A spin glass with unequal bonds on the Shastry–Sutherland lattice, repeating every 24 sites

The infinite Shastry–Sutherland lattice has sites (1,−2), (−2,−1), (2,1), (−1,2), repeated with periods (6,0) and (0,6), with metric R² = x² + y². Spins σ = ±1 have H = −Σ J σσ′, with bonds on the pairs at R² = 8 and those at 10. The couplings have periods (18,0) and (0,12). A cell's sites are a (1,−2), b (7,−2), c (13,−2), d (−2,−1), e (4,−1), f (10,−1), g (2,1), h (8,1), i (14,1), j (−1,2), k (5,2), l (11,2), m (1,4), n (7,4), o (13,4), p (−2,5), q (4,5), r (10,5), s (2,7), t (8,7), u (14,7), v (−1,8), w (5,8), x (11,8). Two letters name a bond, which may cross into the next cell. Unless listed, J = 1.

Sample 1: J = −1 on ag, bf, bh, cf, cx, dj, gm, kn, nr, ou, rt, sw; J = −2 on cu, ek, sv; J = 2 on bw, ci, gj, lo, mp, or; J = −3 on ad, ae, bt, ij, il, io, mq, nt, qs, tx; J = 3 on av, di, ew, fl, fx, gk, hl, hn, jp, lr, nq.
Sample 2: J = −1 on dj, fx, lo, sv, sw; J = −2 on pu; J = 2 on ae, be, bw, eg, fh, jm, ux; J = −3 on ad, fl, qs; J = 3 on cf, cx, dv, ew, gj, ij, kn, tx.
Sample 3: J = −1 on bw, dj, eg, hk, hn, or; J = 2 on av, bt, ew, il, ms, nr, op, ou, sv, uv; J = −3 on be, di, io; J = 3 on ad, as, fx, gm, hl, kq, lo, mq, nq, nt, rx, tw.
Sample 4: J = −1 on as, be, bt, cd, di, gm, lr, rt, sw, uv, ux; J = 2 on ae, fh, fl, gk, ij, io, jm, jp, nt, op, pu, rx; J = −3 on cf, ci, eg; J = 3 on dj, dv, ew, hk, hl, mp, or, pv, qw.

Bound each sample's ground-state energy per cell, E₀, over all configurations of the infinite lattice.

Per cell, E = −S + 2W, where S is the sum of the strengths |J|, and W is that sum over the broken (positive) terms. A loop with a negative product of J is frustrated: it must break a bond. If such loops are weighted so that those through each term add to at most its strength, their total weight is at most W. Those tried here repeat no letter, and loops must close in the infinite lattice.

Sample 1 has S = 111. Its shortest candidates have 3 terms (adv, asv, btw, egk, gjm, hkn, knq, nrt, opu), and the best weights give W ≥ 8. Breaking as, dv, eg, gm, kn, nr, op, tw in every cell would pay for these, but gives aekg no break. Allowing up to 4, 5 terms (21, 45 candidates) gives 11, 13.
The certificate puts weight 1 on asv, adv, btw, egk, hkn, nrt, opu, aekg, bfxt, gjpm, mpvs, bhfxt, gjmqk. So E₀ ≥ −111 + 2·13 = −85.
Setting σ = +1 only on a, c, i, j, m, p, s, t, v, and reversing all spins with each step of (18,0), breaks bf, bh, dv, ek, gj, kn, nr, ou, sv, tw, so W = 13 and E₀ = −85. The shortest loops proved 62% of W.

Sample 2 has S = 90. Its shortest candidates have 3 terms (adv, asv, cfx, dij, fhl, ilo, lor, mqs, opu, puv), and the best weights give W ≥ 8. Breaking av, di, fx, hl, lo, mq, op, pv in every cell would pay for these, but gives aews no break. Allowing up to 4, 5, 6 terms (18, 38, 90 candidates) gives 10, 11, 12.
The certificate puts weight 1 on adv, cfx, fhl, ilo, mqs, opu, puv, cdji, aewqs, adijg, fhnrl, advswe. So E₀ ≥ −90 + 2·12 = −66.
Setting σ = +1 only on l, s breaks ad, as, dj, fx, hl, il, lr, ms, pu, so W = 12 and E₀ = −66. The shortest loops proved 67% of W.

Sample 3 has S = 100. Its shortest candidates have 3 terms (aeg, btw, cdi, egk, ilo, lor), and the best weights give W ≥ 6. Breaking bw, cd, eg, il, lr in every cell would pay for these, but gives adjg no break. Allowing up to 4, 5, 6, 7 terms (12, 32, 86, 206 candidates) gives 10, 11, 23/2, 13.
The certificate puts weight 2 on ilo; 1 on btw, cdi, egk, adjg, ijpo, cuorx, hknrl, aebtnqs, bewtrxf, bewtxfh, hlouxrn. So E₀ ≥ −100 + 2·13 = −74.
Setting σ = +1 only on e, i breaks ae, bw, ci, dj, ek, ew, hk, hn, ij, il, or, so W = 13 and E₀ = −74. The shortest loops proved 46% of W. A ground state can break terms with spare strength only at zero density, and here these are ad, as, av, cf, di, dv, fl, fx, gm, hl, jm, kq, mp, mq, ms, nq, nt, op, pu, pv, qw, sv, sw, uv.

Sample 4 has S = 96. Its shortest candidates have 3 terms (aeg, asv, bew, btw, cdi, cfx, cux, dij, egk, gjm, lor, nrt, puv, qsw, rtx), and the best weights give W ≥ 11. Breaking ag, as, bw, cx, di, ek, gj, lo, qs, rt, uv in every cell would pay for these, but gives bfxt no break. Allowing up to 4, 5, 6, 7 terms (25, 51, 113, 227 candidates) gives 12, 14, 14, 15.
The certificate puts weight 1 on asv, aeg, bew, dij, egk, lor, nrt, puv, qsw, bfxt, gkqm, orxu, adjge, cijdvpu, cdvporx. So E₀ ≥ −96 + 2·15 = −66.
Setting σ = −1 only on c, g, u breaks ag, as, be, bt, cx, di, gj, gk, lr, ou, pu, rt, sw, so W = 15 and E₀ = −66. The shortest loops proved 73% of W. Strength is spare on bh, cf, ci, dv, ew, fh, fl, hk, hl, hn, il, io, jm, jp, kn, mp, ms, nq, nt, op, qw, tw.

All this took 0.4 s, with the cell's loops already listed.